Quantum free energy of two trapped particles with a double-well bond at T = 1/3

With ħ and Boltzmann's constant 1, H = (p_x² + p_y²)/2 + V on the whole plane, and V = x² + y² − (5/4)(x − y)² + (1/2)(x − y)⁴. Bound F = −T ln Z, where Z = tr e^(−H/T).

Bounds are rounded outwards (lower ones down, upper ones up), and the gaps between them come from the printed numbers, unless stated otherwise.

Expanded, V = (1/2)x⁴ − 2x³y + 3x²y² − 2xy³ + (1/2)y⁴ − (1/4)x² + (5/2)xy − (1/4)y².

Take a Gaussian state centred at 0 with covariances [8/25, 1/25; 1/25, 8/25] in position and [9/11, −1/11; −1/11, 9/11] in momentum. By Wick, ⟨x⁴⟩ ≈ 0.3072, ⟨x³y⟩ ≈ 0.0384, ⟨x²y²⟩ ≈ 0.1056, ⟨xy³⟩ ≈ 0.0384, ⟨y⁴⟩ ≈ 0.3072, ⟨x²⟩ ≈ 0.3200, ⟨xy⟩ ≈ 0.0400 and ⟨y²⟩ ≈ 0.3200, so ⟨H⟩ ≈ 0.8182 + 0.1536 − 0.0768 + 0.3168 − 0.0768 + 0.1536 − 0.0800 + 0.1000 − 0.0800 ≈ 1.2286. The covariances' product has eigenvalues (n + ½)² = 14/55, 72/275, and those Bose occupations give the entropy S = Σ[(n + 1)ln(n + 1) − n ln n] ≈ 0.0927. Any state has ⟨H⟩ − TS ≥ F (Gibbs–Bogoliubov), so F ≤ 1.1977.

Oscillator states |n,m⟩ of frequencies 5/3 and 5/3 have ⟨H⟩ = (27/100)n² + (27/25)nm + (27/100)m² + (112/75)n + (112/75)m + 367/300, whose lowest values are 1.223, 2.987, 2.987, 5.290, 5.290, 5.830. By Peierls's inequality their Boltzmann factors sum to at most Z, so all those with n, m ≤ 17 together give F ≤ 1.2200.

From below, V = (3/4)x² + (1/2)xy + (3/4)y² − 1/2 + P with P = (1/2)(x² − 2xy + y² − 1)² ≥ 0. Dropping P lowers every level, and leaves a harmonic well with floor −1/2, Hessian [3/2, 1/2; 1/2, 3/2] and ω² = 1, 2. The floor plus Σ T ln(2 sinh(ω/2T)), about −0.50000 + 0.48298 + 0.70228, gives F ≥ 0.6852.

Golden–Thompson, tr e^(A+B) ≤ tr e^A e^B, puts F above its classical value: Z ≤ (T/2π) ∫e^(−V/T). The first factor is 0.05305, and interval arithmetic puts the integral at most 3.0791, so F ≥ 0.6039.

Jensen's inequality for paths about their centroid (Feynman–Hibbs) smears V with variance 1/(12T) = 1/4 into (1/2)x⁴ − 2x³y + 3x²y² − 2xy³ + (1/2)y⁴ + (5/4)x² − (1/2)xy + (5/4)y² + 1/4. The same formula then bounds Z from below, with an integral of at least 0.35585, so F ≤ 1.3233.

Another split, picked for its gap in a larger basis, is V = (9/4)x² − (5/2)xy + (9/4)y² − 25/8 + P with P = (1/2)(x² − 2xy + y² − 5/2)². Now keep P, and let Π project on the harmonic well's states of few quanta. The levels of ΠHΠ bound F from above. Replacing P by the smaller PΠ(ΠPΠ)⁻¹ΠP (Bazley–Fox) bounds it from below, and changes only finitely many harmonic levels, so the rest sum exactly. Gaps are relative to the estimated mean energy above V's minimum, Δ ≈ 1.47.
quanta | states | F ≥ | F ≤ | gap/Δ | time
1 | 3 | 1.067 | 1.293 | 15% | <0.01 s
2 | 6 | 1.144 | 1.168 | 1.6% | <0.01 s
4 | 15 | 1.1516 | 1.1539 | 0.16% | 0.01 s
6 | 28 | 1.15184 | 1.15262 | 0.053% | 0.01 s
8 | 45 | 1.151947 | 1.152017 | 0.0048% | 0.02 s
12 | 91 | 1.1519666 | 1.1519714 | 0.00033% | 0.05 s
16 | 153 | 1.1519673 | 1.1519675 | 1.4×10⁻⁵% | 0.1 s
With 15 states the first levels lie in [1.159, 1.161], [2.56, 2.59], [2.78, 2.86], [3.98, 4.01], [4.19, 4.28], [5.36, 5.51]. With the first split, 45 states would leave an unrounded gap of 1.4% of Δ.

These are the bounds on F over a range of temperatures, with each simple method's parameters chosen anew.
T | harmonic: F ≥ | classical: F ≥ | 153 states | Gaussian: F ≤ | Peierls: F ≤ | Hibbs: F ≤
2/3 | 0.483 | 0.643 | [1.018, 1.019] | 1.081 | 1.123 | 1.067
1/3 | 0.685 | 0.603 | [1.151, 1.152] | 1.198 | 1.220 | 1.324
1/6 | 0.706 | 0.386 | [1.159, 1.160] | 1.205 | 1.222 | 2.091
1/12 | 0.707 | 0.171 | [1.159, 1.160] | 1.205 | 1.222 | 6.071